Consistent marginals for the spin-(½, 1) Heisenberg ladder with second-neighbour leg bonds

Each cell n ∈ ℤ has spins aₙ and bₙ of lengths ½ and 1 (ħ = 1), and

H = Σₙ [aₙ·aₙ₊₁ + bₙ·bₙ₊₁ + 0.5 (aₙ·bₙ + aₙ·aₙ₊₂ + bₙ·bₙ₊₂)].

Bound the ground-state energy per cell, e, by requiring a cluster's density matrix to look translation invariant.

Gaps and percentages come from the printed, rounded numbers, unless stated otherwise.

On the consecutive sites b₁, a₂, b₂, a₃, b₃, a₄, b₄ (written b₁…b₄), sharing each term equally among its copies gives

K = (1/2) (a₂·a₃ + a₃·a₄ + a₂·a₄) + (1/3) (b₁·b₂ + b₂·b₃ + b₃·b₄) + (1/6) (a₂·b₂ + a₃·b₃ + a₄·b₄) + (1/4) (b₁·b₃ + b₂·b₄),

whose translates add up to H. The lowest sectors of K begin at −1.992 for total spin ½ (30 multiplets), −1.738 for 3/2 (42) and −1.151 for 5/2 (34). So e ≥ −1.992 (bounds are verified and rounded outwards). Averaged over translations, the true state has the same reduced density matrix (marginal) on b₁…b₃ and b₂…b₄, and minimizing ⟨K⟩ under that condition raises the bound to −1.751. To see what matters, each row below requires one more operator to have the same mean on all its copies in the cluster. Each was picked for its gain and simplicity, from up to 13 tried at that step.

operator | copies' means in the previous optimal density matrix | e ≥ | part of the full gain so far | lost if only this row is dropped (from unrounded values)
bₙ·bₙ₊₁ | −1.54, 0.50, −1.50 | −1.833 | 66% | 0.6%
aₙ·bₙ | −0.41, −0.41, −0.88 | −1.794 | 82% | 2%
(bₙ·bₙ₊₁)² | 1.58, 1.30, 1.60 | −1.781 | 88% | 6%
(bₙ·aₙ₊₁)(bₙ₊₁·bₙ₊₂) | −0.03, −0.15 | −1.779 | 88% | 1%
(bₙ·aₙ₊₂)(aₙ₊₁·bₙ₊₂) | 0.113, 0.163 | −1.777 | 89% | 1%
(bₙ·aₙ₊₁)(bₙ₊₁·aₙ₊₂) | 0.148, 0.181 | −1.775 | 90% | 0.8%
{bₙ·bₙ₊₁, bₙ₊₁·aₙ₊₁} (anticommutator) | 0.79, 0.66, 0.81 | −1.774 | 90% | 0.7%

The multipliers of these conditions add terms that cancel between translates. Rounded, they give the certificate

K′ = 0.5 a₂·a₃ + 0.5 a₃·a₄ + 0.3 b₁·b₂ + 0.37 b₂·b₃ + 0.33 b₃·b₄ + 0.28 a₂·b₂ + 0.15 a₃·b₃ + 0.07 a₄·b₄ + 0.5 a₂·a₄ + 0.25 b₁·b₃ + 0.25 b₂·b₄ + 0.04 (b₁·b₂)² − 0.08 (b₂·b₃)² + 0.04 (b₃·b₄)² + 0.05 (b₁·a₂)(b₂·b₃) − 0.05 (b₂·a₃)(b₃·b₄) − 0.11 (b₁·a₃)(a₂·b₃) + 0.11 (b₂·a₄)(a₃·b₄) − 0.1 (b₁·a₂)(b₂·a₃) + 0.1 (b₂·a₃)(b₃·a₄) + 0.01 {b₁·b₂, b₂·a₂} − 0.02 {b₂·b₃, b₃·a₃} + 0.01 {b₃·b₄, b₄·a₄}.

The lowest sectors of K′ begin at −1.785 for total spin ½, −1.764 for 3/2 and −1.472 for 5/2. So e ≥ −1.785. The last row's −1.774 uses the multipliers before rounding, and the full −1.751 uses all the conditions, in separate certificates.

Matrix-product states of bond dimension χ give e ≤ −1.453 (χ = 2), −1.598 (χ = 4), −1.622 (χ = 8), −1.641 (χ = 16) and −1.647 (χ = 32). The best product state found has −1.188, so the correlation energy is about 0.459. The table's three lower bounds impose no condition, equal means for the terms of H, and equal marginals. The gap from the third to −1.647 is given relative to the correlation energy.

best cluster tried of each length | states | no condition | terms of H | marginals | gap | time
a₁…b₃ | 216 | −1.967 | −1.967 | −1.967 | 70% | 0.5 s
b₁…b₄ | 648 | −1.992 | −1.794 | −1.751 | 23% | 0.2 s
b₁…a₅ | 1296 | −2.011 | −1.777 | −1.717 | 15% | 0.4 s
b₁…b₅ | 3888 | −1.927 | −1.728 | −1.693 | 10% | 6 s

Hence −1.693 ≤ e ≤ −1.647. The lower bound comes from the marginals on b₁…b₅, by a separate certificate that is not printed. On b₁…b₅, operators outside H close 43% of the gap left at −1.728.

uncertified mean (a selection) | optimum on 7 spins | on 9 | trial state
aₙ·aₙ₊₁ | −0.251 | −0.245 | −0.317
bₙ·bₙ₊₁ | −0.879 | −0.891 | −1.082
aₙ·bₙ | −0.593 | −0.589 | −0.560
aₙ·aₙ₊₂ | −0.193 | −0.138 | 0.006
bₙ·bₙ₊₂ | −0.454 | −0.387 | 0.057
(bₙ·bₙ₊₁)² | 1.575 | 1.614 | 1.821
(bₙ·aₙ₊₁)(bₙ₊₁·bₙ₊₂) | −0.165 | −0.176 | −0.305
(bₙ·aₙ₊₂)(aₙ₊₁·bₙ₊₂) | 0.121 | 0.084 | 0.006

The optimum has entropy 2.89 bits on b₁…b₄ but 3.60 on b₁…b₃, a drop that no translation-invariant state can have. On b₁…b₅ the drop is 0.70 bits.

With coefficient g on O = aₙ·bₙ + aₙ·aₙ₊₂ + bₙ·bₙ₊₂, equal marginals within b₁…a₅ and freshly optimized trial states with χ ≤ 16 give:

g | e ≥ | e ≤ | product state | gap | ⟨O⟩ at the optimum | in the trial state
0.25 | −1.723 | −1.672 | −1.063 | 8.4% | 0.967 | 0.452
0.5 | −1.717 | −1.641 | −1.188 | 17% | −1.163 | −0.388
0.75 | −2.280 | −1.938 | −1.521 | 82% | −3.012 | −1.492
1 | −3.035 | −2.401 | −1.906 | 128% | −3.025 | −2.097
1.5 | −4.549 | −3.490 | −2.729 | 139% | −3.029 | −2.224